Ground state of a quantum graph with two independent loops and four Dirichlet ends

The wires are AB, AC, BD, BF, CF, CH, DE, DG, EH, AO, EO, FO, HO of length 1. On each, the Hamiltonian is −d²/dx². At an end marked O, ψ = 0. At the vertices A to H, ψ is continuous and its outgoing slopes add up to zero. Bound the lowest level λ₁.

Bounds are rounded outwards (lower ones down, upper ones up), and the tabulated energies are rounded up. Gaps come from the printed bounds.

The total length is 13, and cutting DG would isolate a part from O, so rearrangement onto an interval with one free end gives λ₁ ≥ π²/676 ≥ 0.0146.

The torsion function w solves −w″ = 1. Its vertex values, named after the vertices, obey Σ(own − neighbour's)/ℓ = Σℓ/2, summed over a vertex's wires, of lengths ℓ:

6A − 2B − 2C = 3
−2A + 6B − 2D − 2F = 3
−2A + 6C − 2F − 2H = 3
−2B + 6D − 2E − 2G = 3
−2D + 6E − 2H = 3
−2B − 2C + 6F = 3
−2D + 2G = 1
−2C − 2E + 6H = 3

So (A, B, C, D, E, F, G, H) = (624, 838, 707, 939, 604, 624, 1048, 546)/218.

wire | ℓ | w, with x from the first end | maximum | ∫w | ∫w²
AB | 1 | 312/109 + 323x/218 − x²/2 | 3.844 at B | 3.4365 | 11.892
AC | 1 | 312/109 + 96x/109 − x²/2 | 3.250 at x = 96/109 | 3.1361 | 9.849
BD | 1 | 419/109 + 105x/109 − x²/2 | 4.308 at x = 105/109 | 4.1590 | 17.317
BF | 1 | 419/109 − 105x/218 − x²/2 | 3.844 at B | 3.4365 | 11.892
CF | 1 | 707/218 + 13x/109 − x²/2 | 3.250 at x = 13/109 | 3.1361 | 9.849
CH | 1 | 707/218 − 26x/109 − x²/2 | 3.243 at C | 2.9572 | 8.792
DE | 1 | 939/218 − 113x/109 − x²/2 | 4.307 at D | 3.6223 | 13.319
DG | 1 | 939/218 + x − x²/2 | 4.807 at G | 4.6407 | 21.558
EH | 1 | 302/109 + 51x/218 − x²/2 | 2.798 at x = 51/218 | 2.7209 | 7.411
AO | 1 | 312/109 − 515x/218 − x²/2 | 2.862 at A | 1.5145 | 2.978
EO | 1 | 302/109 − 495x/218 − x²/2 | 2.771 at E | 1.4687 | 2.798
FO | 1 | 312/109 − 515x/218 − x²/2 | 2.862 at F | 1.5145 | 2.978
HO | 1 | 273/109 − 437x/218 − x²/2 | 2.505 at H | 1.3356 | 2.308

For a positive function, the least value of −w″/w is a lower bound (Barta), so λ₁ ≥ 1/max w ≥ 0.2080. As a trial state, w gives λ₁ ≤ ∫w/∫w² ≈ 37.079/122.94, at most 0.3017.

A bound on λ₂ comes from the trace of the Green function. Between vertices it is the inverse R of the conductance matrix, and 327R has the lower triangle

A: 176
B: 105 228
C: 96 87 201
D: 72 147 69 297
E: 39 66 51 120 174
F: 67 105 96 72 39 176
G: 72 147 69 297 120 72 624
H: 45 51 84 63 75 45 63 162

Setting ψ = 0 at all vertices lowers no level, and reduces Σ1/λₙ by T = Σℓ(Rᵤᵤ + Rᵤᵥ + Rᵥᵥ)/3 = (509 + 473 + 672 + 509 + 473 + 447 + 591 + 1218 + 411 + 176 + 174 + 176 + 162)/981 = 1997/327. It leaves the lowest levels π² and π². So 1/λ₁ ≤ T + 1/π², or λ₁ ≥ 0.1610, and 1/λ₂ ≤ T + 2/π² − 1/0.3017, or λ₂ ≥ 0.333.

The energy of w is 37.079/122.94 ≈ 0.3016, and its variance is 13/122.94 − 0.3016² ≈ 0.0148. Temple's bound is 0.3016 − 0.0148/(0.333 − 0.3016), which leaves nothing. Each further step solves −v″ = w and replaces w by v. The table gives its energy and variance, and Temple's bound both with λ₂ ≥ 0.333 and with λ₂ ≥ 0.877, which an exact count of levels proves.

step | upper | variance | lower, with 0.333 | with 0.877 | smaller gap/upper | time so far
1 | 0.3017 | 0.0148 | no bound | 0.2759 | 8.6% | <1 ms
2 | 0.29595 | 0.0003266 | 0.28713 | 0.29538 | 0.19% | 2 ms
3 | 0.2955146 | 3.062×10⁻⁵ | 0.294697 | 0.295461 | 0.018% | 3 ms
4 | 0.2954700 | 3.26×10⁻⁶ | 0.2953831 | 0.2954643 | 0.0019% | 5 ms